The mean square radius and inner probability of an exciton in Haken's polaron potential, for l = 1

One particle moves in the 3D continuum with H = −½∇² + V, where V = −1/r − exp(−r/4)/(2r) − exp(−r/2)/(2r). Its lowest state with angular momentum l = 1 is ψ, with energy E₀. Enclose the mean square radius ⟨r²⟩ and the inner probability P that r < 9/2, using trial functions that are r exp(−κr) times a polynomial of n terms. Bounds are rounded outwards. Widths are taken from the printed bounds; other table entries, intermediate steps and diagnostics use unrounded values.

The bound τ is rounded up, except where it multiplies another number. The table's energies E are rounded up too.

The exponentials are at most 1, so V ≥ −2/r, and the second l = 1 level is at least that Coulomb problem's, β = −2/9.

Take the radial trial function φ = (1 + r/20)g, with g = r exp(−r). Averages over the density g²r² are [rᵏ exp(−μr)] = (4/3)(k + 4)!/(2 + μ)^(k + 5). Hφ = hg, with h = 9/(10r) − 2/5 − r/40 + (−1/(2r) − 1/40) exp(−r/4) + (−1/(2r) − 1/40) exp(−r/2). The squared norm is 1 + 1/4 + 3/160 = 203/160, while [(1 + r/20)h] ≈ −0.331840 and [h²] ≈ 0.0875772. So E ≈ −0.26155, which before rounding leaves the variance σ² ≈ 0.00061866. By Temple and Eckart, φ's angle to ψ has tan θ ≤ τ = σ/(β − E) = 0.024873/0.039326 ≈ 0.6325.

A small angle alone does not bound an unbounded A. But expanding ⟨ψ|A|φ⟩ about either state shows that their means differ by at most τ(Δ + Δ_ψ), where Δ and Δ_ψ are the standard deviations of A in φ and ψ. For A = r², φ has ⟨A⟩ = 1662/203 ≈ 8.187 and ⟨A²⟩ = 3615/29, so Δ = 7.591. The gap limits ψ's spread: Aψ's excited part has the energy ½⟨A′²⟩, so Δ_ψ² ≤ ⟨A′²⟩/(2(β − E)) = 50.86⟨r²⟩. The unknown X = ⟨r²⟩ then obeys X ≤ 12.99 + 4.510√X, so X ≤ 42.34. From below, A ≥ 0 is enough (Weinhold): ⟨A⟩ ≥ ⟨ψ|A|φ⟩²/8.187 ≥ (8.187 − 0.6325×7.591)²/(8.187(1 + τ²)) ≈ 1.000.

In φ, P = 1 − (1820555/3248) exp(−9) ≈ 0.9308 = sin²(1.305). A projector's angle changes by at most θ ≤ 0.5640, so P lies in [0.45, 1.00].

Each row takes the round κ with the least τ, in a range set by a numerical estimate of ⟨r⟩, with round coefficients up to n = 2 and Ritz vectors beyond, all evaluated in exact rationals. The times leave out the search:
n | κ | ms | E | σ | τ | ⟨r²⟩ in φ | in ψ | P in φ | in ψ
1 | 1 | 0.6 | −0.258473 | 0.0411 | 1.14 | 7.500 | [0.0, 99.5] | 0.9450 | [0.21, 1.00]
2 | 1 | 1 | −0.261548 | 0.0249 | 0.633 | 8.187 | [1.0, 42.4] | 0.9308 | [0.45, 1.00]
3 | 1 | 3 | −0.263639 | 0.00293 | 0.0709 | 9.782 | [8.4, 12.2] | 0.8895 | [0.841, 0.930]
4 | 1 | 5 | −0.263650 | 0.00271 | 0.0655 | 9.835 | [8.5, 12.1] | 0.8881 | [0.843, 0.926]
6 | 1 | 8 | −0.263652 | 0.000224 | 0.00541 | 9.847 | [9.74, 10.02] | 0.8882 | [0.8848, 0.8917]
8 | 1 | 15 | −0.263652 | 2.41×10⁻⁵ | 0.000582 | 9.847 | [9.835, 9.866] | 0.88824 | [0.88787, 0.88861]
12 | 1 | 31 | −0.263652 | 5.27×10⁻⁷ | 1.28×10⁻⁵ | 9.84716 | [9.84691, 9.84757] | 0.888238 | [0.888229, 0.888246]

The last intervals are 0.0067% and 0.0019% of their middles wide. Finite differences (uncertified) give ⟨r²⟩ = 9.847 and P = 0.8882, and the rest of the spectrum from −0.0837, so β keeps 23% of the gap. The worked φ's true tan θ is 0.097, against 0.64. For ⟨r²⟩, the true Δ_ψ is 9.71, against the last row's bound of 21.9.